Error bounds on the quadrupole moment Θ_xx of divinyl ketone

Divinyl ketone, C₅H₆O, is the planar all-trans zigzag CH₂–CH–C(O)–CH–CH₂, numbered 1 to 5 in that order, with O6 on C3. Its chain bonds lie in the yz plane at ±30° to +y, with the even atoms towards +z, and all its angles are 120°. Its bonds, and their symmetric copies, are C1–C2 = 1.34, C2–C3 = 1.50, C3–O6 = 1.22 and C–H = 1.09 Å. Ĥ is the Coulomb Hamiltonian of 6 π electrons (38 more are frozen) in 6 orbitals: π₁² π₂² π₃² of Hartree–Fock (RHF) in cc-pVDZ, and the 3 virtual π combinations closest to the STO-3G space. Its rounded integrals define a finite-basis problem, not the continuum one. Energies are in mEh, with totals counted from E(RHF) = −267.671 Eh. The Fock levels are π₁ −544 (45% on O6), π₂ −385 (26% each on C2 and C4), π₃ −379 (24% on O6), π₄ 161 (28% on C3), π₅ 276 (26% each on C1 and C5) and π₆ 402 (35% on C3). Percentages are uncertified weights of orbitals on atoms and, below, of vectors in excitations i → a of the RHF determinant (only the largest are listed).

ψ is the lowest of 95 ¹A₁ states (in C₂v), and A is the quadrupole moment Θ_xx, ½Σq(3x² − r²) over all charges q, about the centre of nuclear charge (in ea₀²). Operators are projected on these states. Atomic orbitals are the valence STO-3G functions, projected on the active orbitals and Löwdin-orthogonalized. Enclose ⟨A⟩ in ψ from the means E, a and standard deviations σ, Δ of Ĥ, A in trial states φ: Ritz vectors in the Hartree–Fock determinant's Krylov spaces. A sharp floor under the second level may be used. Bounds are rounded outwards. Widths are taken from the printed bounds; other table entries, intermediate steps and diagnostics use unrounded values.

As an exception, ratios quoted in the text come from the printed numbers. Bounds on sin θ and the margin after ± are rounded up, and the worst-case cos θ down.

The one-electron matrix of A has the rounded eigenvalues −1.2, 2.22, 2.68, 2.74, 9.55, 9.64, and the nuclei and frozen electrons add −26.77. Filling the unrounded ones from either end with 3 pairs gives A₋ = −19.4 ≤ A ≤ A₊ = 17.2. Shell by shell, RHF gives −26.765 (nuclei and frozen electrons) + 2×0.911 (π₁) + 2×5.346 (π₂) + 2×4.608 (π₃) ≈ −5.04. The determinant's Δ² = 2×3.35² (π₂ → π₅) + 2×2.70² (π₃ → π₄) + 2×2.13² (π₁ → π₄) + 2×1.64² (π₃ → π₆) + 2×0.693² (π₁ → π₆) ≈ 7.2², and its σ² = 245² is 13% π₂ π₃ → π₅ π₆, 12% π₂ π₃ → π₄ π₅ and 10% π₁² → π₄². The second ¹A₁ level (57% π₃ → π₄), rounded down, is β = 278. A verified Cholesky factorization of Ĥ − β plus a rank-one term proves that only ψ lies below it (this step needs the whole matrix, and is not timed below).

Write ψ = φ cos θ + χ sin θ, with χ ⊥ φ. Any admixture of levels above β adds to the spread of φ's energy, so (Temple, Eckart) tan θ ≤ σ/(β − E), which for Krylov 2 is 100.4/(278 + 67.0): at worst, sin θ = 0.280 and cos θ = 0.9599. If B ⪰ 0 has mean b in φ, Cauchy–Schwarz gives ⟨B⟩ ≥ ⟨ψ|B|φ⟩²/b ≥ (b cos θ − Δ sin θ)²/b for a positive bracket (Weinhold). Here a = −4.87 and Δ = 6.066. For B = A + 19.4 the bracket is 14.53×0.9599 − 6.066×0.280 = 12.25, so ⟨A⟩ ≥ −19.4 + 12.25²/14.53 ≈ −9.1. For B = 17.2 − A the bracket is 22.07×0.9599 − 6.066×0.280 = 19.49, so ⟨A⟩ ≤ 17.2 − 19.49²/22.07 ≈ 0.0. Without Δ, the bound a ± (A₊ − A₋) sin θ = −4.87 ± 10.3 is 2.3 times as wide.

The same steps for each trial state, with the milliseconds taken to find it, give:
φ | dimension | ms | E | σ | a | Δ | sin θ ≤ | lower | upper
RHF | 1 | <0.1 | 0.0 | 245 | −5.04 | 7.23 | 0.662 | −17.0 | 10.9
Krylov 2 | 2 | 0.3 | −67.0 | 100 | −4.87 | 6.07 | 0.280 | −9.1 | 0.0
Krylov 4 | 4 | 0.7 | −76.1 | 24.7 | −4.63 | 5.82 | 0.0697 | −5.5 | −3.7
Krylov 6 | 6 | 1 | −76.8 | 7.08 | −4.48 | 5.82 | 0.0200 | −4.72 | −4.23
Krylov 8 | 8 | 1 | −76.8 | 1.39 | −4.442 | 5.82 | 0.00391 | −4.488 | −4.395
Krylov 12 | 12 | 2 | −76.8 | 0.0755 | −4.4423 | 5.82 | 0.000213 | −4.4448 | −4.4398

The RHF value, −5.03589, is first excluded by Krylov 6, and Krylov 12 proves that correlation in this space raises ⟨A⟩ by 0.5910 to 0.5961 ea₀². ⟨A⟩ is negative, as Krylov 4 is the first to prove. The width at Krylov 12 is 0.84% of 0.594, the distance from RHF's −5.036 to the uncertified true −4.442.

Diagonalization (uncertified) gives E₀ = −76.80 and ⟨A⟩ = −4.44247, and locates the slack. For some of the trial states, the table compares the bound on sin θ that an exact E₀ would allow with the true value, and then shows what the error χ is made of and how much it changes ⟨A⟩:
φ | E − E₀ | Eckart's √((E − E₀)/(β − E₀)) | true sin θ | χ | unsigned cosine of χ and (A − a)φ | linear term, sin 2θ ⟨χ, Aφ⟩ | ⟨A⟩ − a
Krylov 2 | 9.8 | 0.17 | 0.12 | 39% doubles | 0.31 | 0.44 | 0.43
Krylov 4 | 0.70 | 0.045 | 0.038 | 75% singles | 0.42 | 0.19 | 0.19
Krylov 6 | 0.047 | 0.012 | 0.0083 | 47% singles | 0.36 | 0.035 | 0.035
Krylov 8 | 0.0016 | 0.0022 | 0.0014 | 64% doubles | 0.052 | −0.00086 | −0.00086

At Krylov 4, the bound on sin θ is 1.8 times the truth: it allows for an error only 355 above E₀, while the root-mean-square excitation is 655.

With Krylov 12's sin θ ≤ 0.000213, other observables are bounded too:
observable | range | RHF | a | Δ | lower | upper
dipole moment μ_z, Σqz over all charges q, about the centre of nuclear charge (in D) | [−12.8, 13.6] | 2.5245 | 2.1638 | 4.07 | 2.1620 | 2.1656
double occupancy of C3, n↑n↓ in its atomic π orbital | [0, 1] | 0.1323 | 0.09142 | 0.288 | 0.09130 | 0.09155

Varying C3–O6, with new orbitals, Krylov 12 gives:
C3–O6 | β − E | σ | sin θ ≤ | range | a | Δ | lower | upper
1.10 Å | 394 | 0.0613 | 0.000156 | [−19.5, 17.7] | −4.0896 | 5.81 | −4.0915 | −4.0878
1.22 Å | 355 | 0.0755 | 0.000213 | [−19.4, 17.2] | −4.4423 | 5.82 | −4.4448 | −4.4398
1.30 Å | 322 | 0.0998 | 0.000311 | [−19.3, 16.8] | −4.6514 | 5.83 | −4.6551 | −4.6478
1.50 Å | 236 | 0.229 | 0.000975 | [−20.1, 16.2] | −5.137 | 5.87 | −5.149 | −5.125

So ⟨A⟩ falls at each step from 1.10 Å to 1.50 Å.